An image state outside a metal

The image charge is 1, and its plane lies β = 0.25 behind the wall, so v = 0.25/(z + 0.25). In atomic units H = −½ d²/dz² + V on the continuum z > 0, with a hard wall at 0 and V = −v. Enclose E, the lowest level.

Bounds are rounded outwards (lower ones down, upper ones up), and coefficients so as to lower each tangent and raise the parabola. Gaps and percentages come from the printed numbers.

Near 0, v ≈ 1 − 4z, and far out v ≈ 0.25/z − 0.0625/z². Since V ≥ −0.25/z, the Coulomb level with no nodes, n = 1, gives E ≥ −0.25²/(2·1²) = −1/32. V is convex in 1/z, so it lies above its tangent at z = 4.5, −0.00278 − 0.2244/z. Hence E ≥ −0.00278 − 0.2244²/(2·1²) ≥ −0.02796. V is concave in z², so it lies below the parabola −0.03813 + 0.0001385z² that touches at z = 9.5. Its frequency is ω = √0.000277, so E ≤ −0.03813 + 1.5ω ≤ −0.01316.

The positive function ψ = z (z + 0.48)^(0.0912) exp(−0.229z) has
  Hψ/ψ = V − 0.0262205 + 0.039/z + 0.2108848/(z + 0.48) + 0.04144128/(z + 0.48)².
Interval arithmetic shows that this exceeds −0.0264 everywhere, so by Barta's theorem E does too.
Some values, each from the unrounded v:
z | z·v | V | tangent | parabola | Hψ/ψ
0.2 | 0.111 | −0.556 | −1.12 | −0.0381 | 0.0130
0.7 | 0.184 | −0.263 | −0.323 | −0.0381 | −0.0252
2 | 0.222 | −0.111 | −0.115 | −0.0376 | −0.0261
3 | 0.231 | −0.0769 | −0.0776 | −0.0369 | −0.0261
5 | 0.238 | −0.0476 | −0.0477 | −0.0347 | −0.0262
7 | 0.241 | −0.0345 | −0.0348 | −0.0313 | −0.0262
10 | 0.244 | −0.0244 | −0.0252 | −0.0243 | −0.0262
20 | 0.247 | −0.0123 | −0.0140 | 0.0173 | −0.0262
30 | 0.248 | −0.00826 | −0.0103 | 0.0865 | −0.0262

Temple's E ≥ ⟨H⟩ − variance/(ρ − ⟨H⟩) needs a floor ρ under all but one level. The tangent at z = 16, with n = 2, gives −0.00024 − 0.2424²/(2·2²) ≥ −0.00759. That is used as ρ. The trial φ = z (1 + 0.33z)exp(−0.33z) has Hφ = z (0.16335 − 0.0179685z)exp(−0.33z) + Vφ, so ⟨H⟩ ≈ 0.023336 − 0.049003 = −0.025667, the first term being kinetic, with variance 1.67e-4. Subtracting 1.67e-4/0.0181 gives E ≥ −0.0349.

Lehmann's and Ritz's bounds from z (1 + αz)exp(−αz), with a geometric sequence of α chosen afresh in each row. The moments (uncertified) are Ritz's, and the variance is that of the mixture with the highest Temple bound. Gaps are relative to the binding at the best upper bound.
functions | first α | ratio | ⟨z⟩ | ⟨v⟩ | variance | lower | upper | gap/binding | seconds, given the α
1 | 0.33 | – | 6.49 | 0.0490 | 1.7e-4 | −0.0349 | −0.0256 | 0.36 | 0.008
2 | 0.33 | 3 | 6.31 | 0.0516 | 1.7e-5 | −0.02686 | −0.02592 | 0.036 | 0.01
3 | 0.33 | 3 | 6.32 | 0.0515 | 6.4e-6 | −0.02628 | −0.02592 | 0.014 | 0.01
5 | 0.3 | 2 | 6.71 | 0.0494 | 1.3e-6 | −0.026166 | −0.026110 | 0.0021 | 0.01
8 | 0.2 | 1.5 | 6.93 | 0.0486 | 4.3e-8 | −0.0261516 | −0.0261499 | 6.5e-5 | 0.03
12 | 0.08 | 1.5 | 6.93 | 0.0486 | 1.9e-10 | −0.026150125 | −0.026150114 | 4.2e-7 | 0.04

So −0.026150125 ≤ E ≤ −0.026150114. Half of the variance comes from z < 0.70 with one function, and from z < 0.19 with 12. Relative to the binding energy, the earlier lower bounds fall short of the best upper one by 20% (Coulomb), 6.9% (tangent) and 0.96% (Barta). The state is bound by about 712 meV, 0.37 nm above the wall on average.

Some low levels:
level | tangent | parabola | lower | upper
1 | −0.02796 | −0.01316 | −0.026151 | −0.026150
2 | −0.00759 | −0.00252 | −0.007130 | −0.007129
3 | −0.003428 | −0.001028 | −0.003266 | −0.003264
4 | −0.00194 | −0.000552 | −0.001870 | −0.001864
The first two levels' upper bounds give binding energies in the ratio 3.7, against 4 for 1/z.